The 4pσ level of KF²⁷⁺ at R = 1 bohr

An electron in ℝ³ has H = −½Δ − 19/r_A − 9/r_B in atomic units, with A and B fixed 1 apart. In ξ = r_A+r_B and η = r_B−r_A, 4pσ has axial angular momentum m = 0, 2 nodes in ξ and one node in η. We enclose the 4pσ eigenvalue E.

Bounds are rounded outwards (lower ones down, upper ones up). Gaps and percentages come from the printed numbers, unless stated otherwise.

At R = 0 the level is the 4p state of charge 28, at −49/2. 3sσ and 4pσ never cross, so at large R they end at −361/18 (n = 3 on A) and −361/32 (n = 4 on A), 4pσ with parabolic numbers n₁ = 2, n₂ = 1.

With E = −2p², 2r_Ar_B(H−E) splits into
X = −∂(ξ²−1)∂ + p²(ξ²−1) − 28ξ on ξ > 1 and Y = −∂(1−η²)∂ + p²(1−η²) − 10η on |η| < 1.
Let α be X's third eigenvalue, and β Y's second. Both grow with p, and they cancel at the p of 4pσ. So any p and λ with α ≥ λ ≥ −β prove E ≥ −2p², and the reverse inequalities prove the reverse.

For a lower bound take p = 2.99 and λ = −7.8, and put ν = 28/2p = 1400/299 and x = 5.98(ξ−1). Expand in Laguerre functions, f = e^(−x/2) Σ cₖLₖ(x). X is the diagonal 11.96(k+1/2) − ν(ν−1) − 28, plus D†D with D = x d/dx + x/2 − 1101/299. D†D is a sum of squares that link neighbouring k. Dropping the squares that reach k ≥ 4 can only lower X + 7.8. It leaves a diagonal tail ≥ 16.3 and this form, exact in the proof and rounded here:
−31.46c₀² − 19.50c₁² − 7.541c₂² + 4.419c₃² + (3.682c₀ + c₁)² + (2.682c₁ + 2c₂)² + (1.682c₂ + 3c₃)².
Gaussian elimination, here and below on the exact form, gives the pivots −17.9 (c₀), −10.5 (c₁), 2.02 (c₂), 0.788 (c₃). Each negative one counts an eigenvalue under λ, and with 2 negative pivots, α ≥ −7.8.

On series Σ (2l+1)uₗPₗ(η) of Legendre polynomials, Y − 7.8 has the form Σ [(2l+1)(l²+l−17.8)uₗ² + 10(l+1)(uₗ−uₗ₊₁)² + 8.9401(l+1)(l+2)(uₗ−uₗ₊₂)²/(2l+3)]. Dropping the squares that reach l ≥ 7 leaves a tail ≥ 38.2 and this symmetric 7×7 band matrix:
l | diagonal | to l+1 | to l+2 | pivot
0 | −1.840 | −10 | −5.960 | −1.84
1 | −6.672 | −20 | −10.73 | 47.7
2 | 12.29 | −30 | −15.33 | 28.4
3 | 60.00 | −40 | −19.87 | 31.5
4 | 149.5 | −50 | −24.38 | 46.2
5 | 264.1 | −60 | – | 96.9
6 | 399.0 | – | – | 273
With one negative pivot, β ≥ 7.8 and E ≥ −2(2.99)² ≥ −17.89.

For an upper bound keep every square, but set the coefficients with k ≥ 4 or l ≥ 7 to zero, which can only raise α and β. At p = 2.97, λ = −7.9 and ν = 1400/297, X + 7.9 gives
−31.67c₀² − 19.79c₁² − 7.906c₂² + 3.974c₃² + (3.714c₀ + c₁)² + (2.714c₁ + 2c₂)² + (1.714c₂ + 3c₃)² + (0.7138c₃)²,
with pivots −17.9 (c₀), −10.6 (c₁), 1.80 (c₂), −1.23 (c₃), so α < −7.9. Y − 7.9 gives Σ [(2l+1)(l²+l−17.9)uₗ² + 10(l+1)(uₗ−uₗ₊₁)² + 8.8209(l+1)(l+2)(uₗ−uₗ₊₂)²/(2l+3)]:
l | diagonal | to l+1 | to l+2 | pivot
0 | −2.019 | −10 | −5.881 | −2.02
1 | −7.115 | −20 | −10.59 | 42.4
2 | 11.50 | −30 | −15.12 | 26.7
3 | 58.89 | −40 | −19.60 | 27.4
4 | 148.1 | −50 | −24.06 | 26.3
5 | 291.2 | −60 | – | −30.0
6 | 500.3 | – | – | 1154
With 2 negative pivots, β < 7.9 and E < −17.64.

Keeping N Laguerre and L Legendre terms, and tuning p, gives these bounds on E. The spreads are the distances between the two bounds on α, and on β, at the true p.
N | L | α spread | β spread | lower | upper | gap/(−E) | time
0 | 0 | – | – | −37.5 | none | – | 5 ms
4 | 3 | 0.05 | 8 | −22.3 | −16.3 | 34% | 7 ms
4 | 5 | 0.05 | 2 | −18.52 | −17.61 | 5.1% | 8 ms
4 | 7 | 0.05 | 0.03 | −17.778 | −17.731 | 0.26% | 8 ms
5 | 9 | 7×10⁻⁵ | 0.0001 | −17.74616 | −17.74604 | 0.00068% | 7 ms
6 | 11 | 1×10⁻⁶ | 2×10⁻⁷ | −17.74606233 | −17.74606165 | 3.8×10⁻⁶% | 8 ms
The first row, with no squares, solves 10p + 14/p − 196/p² = 36. With long cuts but one whole group of squares omitted, the bound is −27.4 without 10(1−η) (54% too low), −22.5 without p²(1−η²) (27% too low) and −21.6 without D†D (22% too low).

Uncertified, the eigenfunctions of X and Y for 4pσ have ⟨ξ⟩ = 1.833, ⟨ξ²⟩ = 3.928, ⟨η⟩ = 0.406 and ⟨η²⟩ = 0.327. So ⟨1/r_A⟩ = 2(1.833 + 0.406)/(3.928 − 0.327) = 1.24, ⟨1/r_B⟩ = 2(1.833 − 0.406)/(3.928 − 0.327) = 0.793. Their unrounded values give ⟨−½Δ⟩ = 13.0 and, by the virial theorem, dE/dR = 4.7.

Stretching KF²⁷⁺ in 4pσ, cuts that reach a gap of 0.01% before rounding give:
R | p | N | L | E
0.5 | 1.6 | 5 | 7 | [−21.498, −21.496]
1 | 3.0 | 5 | 8 | [−17.748, −17.745]
1.5 | 4.2 | 5 | 10 | [−16.034, −16.032]
2.5 | 6.7 | 5 | 12 | [−14.404, −14.402]
4 | 10 | 5 | 14 | [−13.343, −13.341]
8 | 20 | 5 | 19 | [−12.361, −12.359]